Partition function of an Ising spin glass on a small-world ring

Spins σ = ±1 on sites a to i have H = −ΣJσσ′ over 15 bonds.
J = 1: ah, cd, de, hi
J = −1: bc, bd, be, dg, gh
J = 3: ab, ad, cf, fg
J = −3: ai, ef
Bound ln Z at kT = 3.

Bounds are rounded outwards (lower ones down, upper ones up), and the gaps between them come from the printed numbers.

As a trial state, keep only the tree ab, ad, ai, cf, dg, ef, fg, gh. Correlations multiply along it, with t₁ = tanh(1/3) = 0.3215 and t₃ = tanh(1) = 0.7616, so the other bonds' J⟨σσ⟩ are: ah via dg, t₁²t₃; bc via adgf, t₁t₃⁴; bd via a, −t₃²; be via adgf, −t₁t₃⁴; cd via fg, −t₁t₃²; de via gf, t₁t₃²; hi via gda, −t₁²t₃². Gibbs–Bogoliubov adds (−t₃² + t₁²t₃ − t₁²t₃²)/T to 9 ln 2 + 6 ln cosh(1) + 2 ln cosh(1/3), so ln Z ≥ 8.763. Retuning the tree's correlations gives 8.789, with ab moving most, to 0.65.

If a random tree contains each bond with probability ρ, then H is the mean of tree models with couplings J/ρ, and convexity bounds ln Z from above. With the two trees
ab, bd, cd, de, ef, fg, gh, hi
ab, ad, ah, ai, bc, be, cf, dg
equally likely, ln Z ≤ 9 ln 2 + ln cosh(1) + (5/2) ln cosh(2) + (9/2) ln cosh(2/3) ≤ 10.919. Weighting all spanning trees by Π|J| makes ρ = |J| times the effective resistance: it runs from about 0.27 on bd to 645/778 on ai. The unrounded values give 10.621.

Any n sites can hold Σρ ≤ n − 1, and within that limit the best ρ evens out |J|/ρ. Taking the densest part each time, and then contracting it, gives the bonds among a, b, c, d, e, f, g, with Σ|J| = 21 for six tree bonds; then ah, ai, gh, hi, with Σ|J| = 6 for two tree bonds. So ln Z ≤ 9 ln 2 + 6 ln cosh(7/6) + 2 ln cosh(1) ≤ 10.503, whatever the signs.

Splitting Z by the relative signs of some spins merges them into one, which feels the sum of their fields. Each line bounds one branch's ln Z with its own best ρ, after any constant ΣJσσ′/T among the merged spins.
b = d: field 6a − g; −1/3 + 8 ln 2 + ln cosh(2) + 4 ln cosh(1) + 2 ln cosh(2/3) ≤ 8.6870
b = −d: field −2c − 2e + g; 1/3 + 8 ln 2 + 4 ln cosh(7/6) + ln cosh(1) + ln cosh(2/3) + ln cosh(1/3) ≤ 8.8387
b = d = f: field 6a + 3c − 3e + 2g; −1/3 + 7 ln 2 + ln cosh(2) + 3 ln cosh(1) + 2 ln cosh(5/6) ≤ 7.772
b = d = −f: field 6a − 3c + 3e − 4g; −1/3 + 7 ln 2 + ln cosh(2) + ln cosh(4/3) + 4 ln cosh(1) ≤ 8.287
b = −d = f: field c − 5e + 4g; 1/3 + 7 ln 2 + ln cosh(5/3) + ln cosh(4/3) + ln cosh(1) + ln cosh(2/3) + 2 ln cosh(1/3) ≤ 7.652
b = −d = −f: field −5c + e − 2g; 1/3 + 7 ln 2 + ln cosh(5/3) + ln cosh(1) + 2 ln cosh(2/3) + 2 ln cosh(1/3) ≤ 7.152
The table sums Z over these branches and those of further splits, giving each its own retuned tree for the lower bound. The spins are picked greedily for the upper bound, in an untimed search. Gaps are relative to ln Z − 9 ln 2, which by enumeration is 2.664.
spins merged | ln Z ≥ | ln Z ≤ | gap | time
bd | 8.829 | 9.459 | 24% | 0.06 s
bdf | 8.877 | 9.183 | 11% | 0.1 s
bdfh | 8.891 | 9.173 | 11% | 0.2 s
bdfha | 8.901 | 8.902 | 0.038% | 0.03 s

Of four rings of 3 bonds, abd and ahi are frustrated; of eight rings of 4 bonds, abcd, abed, bcfe, cdef and cdgf are frustrated. Enumeration gives the levels −19 (×2), −17 (×4), −15 (×8), −13 (×18), … and ln Z = 8.902. Bethe's choice ρ = 1 gives 9.332, which the bounds already show to be too high. At other temperatures, without branching, ln Z is bounded as follows.
T | tree ≥ | exact | reweighted ≤
12 | 6.42 | 6.45 | 6.56
6 | 6.95 | 7.02 | 7.45
3/2 | 14.03 | 14.08 | 18.79
3/4 | 26.17 | 26.18 | 36.70